Building a superpotential for a Song–Lin-type potential for bottomonium, one function at a time

In the continuum in three dimensions, H = −0.2∇² + V(r), in GeV and GeV⁻¹, for two quarks of mass 5, with V(r) = −0.6/√r + 0.5√r. Bound the lowest level E with ℓ = 0 and with ℓ = 1 by factorizing H. Errors are relative to the kinetic energy.

Bounds are rounded outwards (lower ones down, upper ones up). Errors come from the printed numbers, unless stated otherwise.

For ℓ = 0 and any φ(r), let A = d/dr − 1/r + φ. On reduced radial functions H = 0.2A†A + L, where L = V + 0.2(φ′ + 2φ/r − φ²), so E ≥ inf L (Barta), as A†A ≥ 0. If the solution of Au = 0 has a finite norm and energy, it gives the upper bound ⟨L⟩. Maximizing inf L is a convex problem. Of 29 candidate terms, each step adds the one that does best and can be rounded and proved in interval arithmetic, with near ties going to the shorter formula. A few of the others, picked by rank, are compared with it, using unrounded and uncertified optima. The tables give each step's bounds, L at a few radii, and the time to round and prove the lower bound. Errors are measured from the middle of the node count's interval.

1. Alone, r^(1/4) leaves an error of 14%. Using a constant instead would make it 2.7 times as large, and using 1/(5 + r) instead would make it 3.8 times as large. With φ = 1.2r^(1/4), L = 0.54/r^(3/4) − 0.6/√r + 0.212√r ≥ 0.151, tightest at r ≈ 1.0. Here u = r exp(−0.96r^(5/4)).
2. Adding r/√(4 + r²) removes 87% of the error. That gain would be 97% as large with r e^(−0.2r), 11% with 1/(2 + r) and under 1% with 1/r. With φ = 0.84r^(1/4) + 0.695r/√(4 + r²), L = 0.378/r^(3/4) − 0.6/√r + 0.35888√r + 0.417/√(4 + r²) − 0.23352r^(5/4)/√(4 + r²) − 0.096605r²/(4 + r²) − 0.139r²/(4 + r²)^(3/2) ≥ 0.185, tightest at r ≈ 0.59 and 1.7. Here u = r exp(−0.672r^(5/4) − 0.695√(4 + r²)).
3. Adding r e^(−2r) removes 75% of the error. That gain would be 69% as large with r/(0.04 + r²), 11% with r e^(−4r²) and under 1% with 1/r. With φ = 0.55r^(1/4) + 1.135r/√(4 + r²) + 0.593r e^(−2r), φ′ = 0.1375/r^(3/4) + 4.54/(4 + r²)^(3/2) + 0.593(1 − 2r)e^(−2r) and L ≥ 0.1888, tightest at r ≈ 0.32 and 1.3.
4. Adding r/√(0.25 + r²) removes 53% of the error. That gain would be 91% as large with r e^(−0.25r²). With φ = 0.49r^(1/4) + 1.44r/√(4 + r²) + 1.052r e^(−2r) − 0.1535r/√(0.25 + r²), φ′ = 0.1225/r^(3/4) + 5.76/(4 + r²)^(3/2) + 1.052(1 − 2r)e^(−2r) − 0.307/(1 + 4r²)^(3/2) and L ≥ 0.18948, tightest at r ≈ 0.23, 0.76 and 1.8.
5. Adding r e^(−0.04r²) removes 43% of the error. That gain would be 60% as large with r/(25 + r²). With φ = 0.42r^(1/4) + 2.26r/√(4 + r²) + 1.82r e^(−2r) − 0.459r/√(0.25 + r²) − 0.1321r e^(−0.04r²), φ′ = 0.105/r^(3/4) + 9.04/(4 + r²)^(3/2) + 1.82(1 − 2r)e^(−2r) − 0.918/(1 + 4r²)^(3/2) + 0.005284(2r² − 25)e^(−0.04r²) and L ≥ 0.18974, tightest at r ≈ 0.42, 0.90 and 1.9.

A validated node count gives 0.19008309 < E < 0.19008310, with a kinetic energy near 0.285.
step | lower | error | upper | error | L(0.2) | L(0.59) | L(1.1) | L(1.8) | L(3) | time
1 | 0.151 | 14% | 0.1923 | 0.78% | 0.559 | 0.184 | 0.153 | 0.185 | 0.258 | 10 ms
2 | 0.185 | 1.8% | 0.190182 | 0.035% | 0.2731 | 0.1850 | 0.1871 | 0.1852 | 0.2074 | 40 ms
3 | 0.1888 | 0.45% | 0.190117 | 0.012% | 0.1911 | 0.1889 | 0.1889 | 0.1899 | 0.2131 | 80 ms
4 | 0.18948 | 0.21% | 0.1900911 | 0.0028% | 0.18962 | 0.18963 | 0.18983 | 0.18953 | 0.2010 | 0.1 s
5 | 0.18974 | 0.12% | 0.1900848 | 0.00060% | 0.19264 | 0.18993 | 0.18986 | 0.18979 | 0.19597 | 0.2 s

Refitting without one term multiplies the final unrounded error by ∞ (r^(1/4)), 4.1 (r/√(4 + r²)), 3.6 (r e^(−2r)), 2.5 (r/√(0.25 + r²)) and 1.8 (r e^(−0.04r²)). At step 5 the dual optimum (uncertified), the lowest-energy distribution that these terms can't rule out, puts probabilities 0.0054, 0.1576, 0.4983 and 0.3387 at r ≈ 0.0820, 0.411, 0.926 and 1.88. Its ⟨r⟩ ≈ 1.16 and ⟨V⟩ ≈ −0.0945 compare with the true 1.17 and −0.0953.

For ℓ = 1, L = V + 0.2(φ′ + 4φ/r − φ²).

1. Alone, r^(1/4) leaves an error of 9.9%. Using a constant instead would make it 2.3 times as large, and using 1/(5 + r) instead would make it 3.6 times as large. With φ = r^(1/4), L = 0.85/r^(3/4) − 0.6/√r + 0.3√r ≥ 0.501, tightest at r ≈ 1.7. Here u = r² exp(−0.8r^(5/4)).
2. Adding r/(25 + r²) removes 91% of the error. That gain would be 98% as large with r e^(−0.2r). With φ = 0.6r^(1/4) + 7.11r/(25 + r²), L = 0.51/r^(3/4) − 0.6/√r + 0.428√r + 7.11/(25 + r²) − 1.7064r^(5/4)/(25 + r²) − 12.95442r²/(25 + r²)² ≥ 0.5266, tightest at r ≈ 1.0 and 2.5. Here u = r² (25 + r²)^(−3.555) exp(−0.48r^(5/4)).
3. Adding r e^(−0.04r²) removes 45% of the error. That gain would be 43% as large with r/√(25 + r²). With φ = 0.62r^(1/4) + 13r/(25 + r²) − 0.2489r e^(−0.04r²), L = 0.527/r^(3/4) − 0.6/√r + 0.42312√r − 0.2489e^(−0.04r²) + 0.0617272r^(5/4) e^(−0.04r²) + 0.0039824r²e^(−0.04r²) − 0.012390242r²e^(−0.08r²) + 13/(25 + r²) − 3.224r^(5/4)/(25 + r²) + 1.29428r²e^(−0.04r²)/(25 + r²) − 39r²/(25 + r²)² ≥ 0.5278, tightest at r ≈ 1.2 and 2.7.

A validated node count gives 0.5292608 < E < 0.5292609, with a kinetic energy near 0.286.
step | lower | error | upper | error | L(0.5) | L(1.2) | L(1.9) | L(2.8) | L(4) | time
1 | 0.501 | 9.9% | 0.5313 | 0.71% | 0.793 | 0.522 | 0.503 | 0.536 | 0.601 | 9 ms
2 | 0.5266 | 0.93% | 0.529359 | 0.034% | 0.5599 | 0.5271 | 0.5281 | 0.5274 | 0.5510 | 40 ms
3 | 0.5278 | 0.51% | 0.529279 | 0.0063% | 0.5728 | 0.5279 | 0.5286 | 0.5279 | 0.5313 | 60 ms

At step 3 the dual optimum (uncertified), the lowest-energy distribution that these terms can't rule out, puts probabilities 0.5060, 0.4895 and 0.0045 at r ≈ 1.244, 2.725 and 6.131. Its ⟨r⟩ ≈ 1.99 and ⟨V⟩ ≈ 0.241 compare with the true 1.99 and 0.243.

These factorizations alone put the excitation energy between 0.3377 and 0.3396.